A ring of 15 squares around 1/2 of a flux quantum

A B C D E
F ○ ○ ○ G
H ○ I J K
L M N O ·

A flux f = 1/2 threads the hole ○, and the lettered unit squares are field-free, with Neumann walls. Bound the lowest eigenvalue λ₁ of the continuum magnetic Laplacian.

Bounds, including those on the difference between two levels, are rounded outwards (lower ones down, upper ones up). Gaps and that difference come from the printed bounds.

For an upper bound, let ψ have constant modulus, and let its phase change only across the strips from the hole to the outside: B, C, D, F, G, H and M of length 1; IN and JO of length 2; IJK of length 3. They cross at right angles in I and J, and add like resistors, to Σ1/length = 25/3, so λ₁ ≤ π²/(15×25/3) ≤ 0.0790.

From below, split ψ into its means on the squares and a remainder, which costs at least π². That gives 1/λ₁ ≤ 1/a + 1/π², where a is the lowest level of the squares' graph Laplacian, with the phase π on LM. Less 0.0439, that matrix has these Gaussian pivots:

square | neighbours | diagonal | pivot
A | B F | 1.9561 | 1.956
B | A C | 1.9561 | 1.445
C | B D | 1.9561 | 1.264
D | C E | 1.9561 | 1.165
E | D G | 1.9561 | 1.098
F | A H | 1.9561 | 1.045
G | E K | 1.9561 | 0.999
H | F L | 1.9561 | 0.955
I | J N | 1.9561 | 1.956
J | I K O | 2.9561 | 2.445
K | G J | 1.9561 | 0.500
L | H M | 1.9561 | 0.813
M | L N | 1.9561 | 0.726
N | I M O | 2.9561 | 1.156
O | J N | 1.9561 | 0.00042

All 15 are positive, so a > 0.0439 and λ₁ ≥ 0.0437. On Crouzeix–Raviart triangles of diameter h:

h | edges | Liu's bound | linear Ritz | gap/Ritz | time
1 | 104 | 0.0477 | 0.0560 | 15% | 20 ms
1/2 | 388 | 0.0497 | 0.0531 | 6.4% | 50 ms
1/4 | 1496 | 0.0506 | 0.0520 | 2.7% | 80 ms
1/8 | 5872 | 0.05102 | 0.05154 | 1.0% | 0.4 s

Given Liu's bound on a higher level, Lehmann–Goerisch with quartic elements encloses two.

f | graph bound | given | λ₁ | λ₂ | strips' bound
1/16 | 0.000789 | λ₃ ≥ 0.285 | 0.0009500 to 0.0009501 | 0.2060 to 0.2061 | π²/8000 ≤ 0.00124
1/8 | 0.00314 | λ₃ ≥ 0.312 | 0.003796 to 0.003797 | 0.1839 to 0.1841 | π²/2000 ≤ 0.00494
1/4 | 0.0124 | λ₃ ≥ 0.376 | 0.01510 to 0.01511 | 0.1381 to 0.1382 | π²/500 ≤ 0.0198
3/8 | 0.0278 | λ₃ ≥ 0.444 | 0.03345 to 0.03346 | 0.09809 to 0.09810 | 9π²/2000 ≤ 0.0445
7/16 | 0.0371 | λ₃ ≥ 0.474 | 0.04432 to 0.04433 | 0.08172 to 0.08173 | 49π²/8000 ≤ 0.0605
1/2 | 0.0437 | λ₃ ≥ 0.489 | 0.05127 to 0.05128 | 0.07293 to 0.07294 | π²/125 ≤ 0.0790

At f = 1/2 they avoid crossing by 0.0216 to 0.0217, and the lower quartic state has these probabilities, in percent and uncertified:

 0.5  0.1  0.9  3.1  5.6
 1.9    ○    ○    ○  8.0
 4.6    ○ 12.2 11.8 10.6
 7.2  9.5 11.7 12.3    ·